Certifying the spin gap of p-phenylenediamine in the Pariser–Parr–Pople model

The molecule is C₆H₈N₂, with the SMILES Nc1ccc(N)cc1. Its eight heavy atoms, numbered in that order, have one π orbital each, and the eight bonds are 1–2–3–4–5–6, 7–8, 2–8 and 5–7. The Hamiltonian is H = −t Σ hᵢⱼ + Σ εᵢnᵢ + U Σ nᵢ↑nᵢ↓ + Σ Vᵢⱼ(nᵢ − zᵢ)(nⱼ − zⱼ), where hᵢⱼ = Σσ (c†ᵢσ cⱼσ + h.c.) hops along a bond. Here t = 2.4 eV and U = 11.26 eV. The site energy εᵢ is −10 eV on nitrogens 1 and 6, and 0 elsewhere. The core charge zᵢ is 2 on atoms 1 and 6, and 1 elsewhere. The geometry is idealized as flat, with bonds of 1.4 Å, regular rings and radial bonds from the rings. The last sum has each pair of atoms once. At r Å apart, Vᵢⱼ is Ohno's form U/√(1 + (Ur/14.4)²) rounded to 0.01 eV, which at the shortest distances gives 7.59 eV at 1.40 Å, 5.25 eV at 2.425 Å and 4.68 eV at 2.80 Å.

For 10 π electrons in this finite lattice model, E(S) is the lowest energy with total spin S. Which spin lies lowest, and by how much?

Bounds are rounded outwards (lower ones down, upper ones up). Gaps and percentages come from the rounded numbers.

The Hückel levels are −10.6245, −10.5934, −4.4839, −2.4000, −1.9398, 2.4000, 2.7084 and 4.9332 eV, so 10 free electrons close a shell below a gap of 4.3398 eV. Atom by atom, the frontier orbitals are (0.16, −0.54, −0.30, 0.30, 0.54, −0.16, 0.30, −0.30) at −1.9398 eV and (0, 0, 0.50, −0.50, 0, 0, 0.50, −0.50) at 2.4000 eV.

S | multiplets | free electrons | E(S) ≤ (numerical eigenvector)
0 | 1,176 | −60.08 | −33.588
1 | 1,512 | −55.74 | −30.716
2 | 420 | −50.64 | −26.808
3 | 28 | −41.22 | −21.579

The trial states suggest Δ = E(1) − E(0) ≈ 2.872 eV, but a positive lower bound on Δ needs a lower bound on E(1) above −33.588 eV. We minimize ⟨H⟩ over moments for which ⟨A†B⟩ is a positive semidefinite matrix, and verify the dual solution in interval arithmetic. The sector enters as ⟨A†Z⟩ = 0 for Z = Σnᵢ − 10 and the total Sᶻ − S and S⁺, which annihilate a multiplet's top state. Moments are averaged over the four permutations of the atoms that preserve H. Rung 0 draws A and B from 1, cᵢσ, nᵢ, nᵢ↑nᵢ↓, cᵢ↑cᵢ↓ and the spins Sᵢ, and each later rung adds a family, all together with adjoints, spin-rotated images and i ↔ j.

rung | added | moments | seconds | E(0) ≥ | E(1) ≥ | Δ ≥ | Δ ≤
0 | – | 78 and 137 | 0.3 | −38.617 | −34.979 | −1.391 | 7.901
1 | nᵢ↓cᵢ↑ on the 8 atoms | 106 and 193 | 0.3 | −36.428 | −33.662 | −0.074 | 5.712
2 | c†c and cc on all 28 pairs (the D, Q and G conditions) | 420 and 1001 | 9.9 | −33.730 | −30.827 | 2.761 | 3.014
3 | Sᶻᵢcⱼ↑ + S⁻ᵢcⱼ↓ on the 8 bonds | 477 and 1115 | 10 | −33.730 | −30.827 | 2.761 | 3.014
4 | nᵢcⱼ↑ on the 8 bonds | 577 and 1320 | 12 | −33.726 | −30.823 | 2.765 | 3.010
5 | c†ⱼ↓cᵢ↑cᵢ↓ on the 8 bonds | 715 and 1596 | 15 | −33.718 | −30.819 | 2.769 | 3.002
6 | Sᶻᵢcₖ↑ + S⁻ᵢcₖ↓ on the 10 pairs i, k two bonds apart | 925 and 2053 | 26 | −33.697 | −30.813 | 2.775 | 2.981

Rung 2 is the first to prove Δ > 0, and the last bracket is 7.2% as wide as the expected gap. For the other spins, rung 0 without the condition on S⁺ gives E(S) ≥ −30.179 eV for all S ≥ 2. So the ground state is a singlet, and these bounds put every other spin at least 2.775 eV higher. Here the sectors are small enough for verified Cholesky factorizations of H − E. With the numerical eigenvectors they give −33.5888 ≤ E(0) ≤ −33.5887 eV and −30.7164 ≤ E(1) ≤ −30.7163 eV, so 2.8723 ≤ Δ ≤ 2.8725 eV. The differences of each rung's two lower bounds, 2.766, 2.903, 2.903, 2.903, 2.899 and 2.884 eV from rung 1 on, are only estimates. At rung 6, a rotation-invariant mixture with only ⟨S²⟩ ≥ 2 has 925 moments and gives E(1) ≥ −31.856 eV, a loss of 1.043 eV. Keeping Sᶻ = 1 but dropping the condition on S⁺ gives −30.815 eV, a loss of 0.002 eV.

Some uncertified moments at rung 6, beside the symmetry-averaged trial states', are:

moment | S = 0, optimum | S = 0, trial | S = 1, optimum | S = 1, trial
⟨Sᶻ₁⟩ | 0.000 | 0.000 | 0.117 | 0.122
⟨Sᶻ₂⟩ | 0.000 | 0.000 | 0.204 | 0.235
⟨Sᶻ₃⟩ | 0.000 | 0.000 | 0.089 | 0.072
⟨h₁₂⟩ | 0.783 | 0.778 | 0.858 | 0.836
⟨h₂₃⟩ | 1.162 | 1.170 | 0.750 | 0.700
⟨h₃₄⟩ | 1.300 | 1.308 | 1.371 | 1.481
electrons per orbital at −2.4000 | 1.939 | 1.943 | 1.842 | 1.854
electrons per orbital at −1.9398 | 1.929 | 1.935 | 1.288 | 1.272
electrons per orbital at 2.4000 | 0.070 | 0.063 | 0.279 | 0.153
electrons per orbital at 2.7084 | 0.143 | 0.137 | 0.813 | 0.937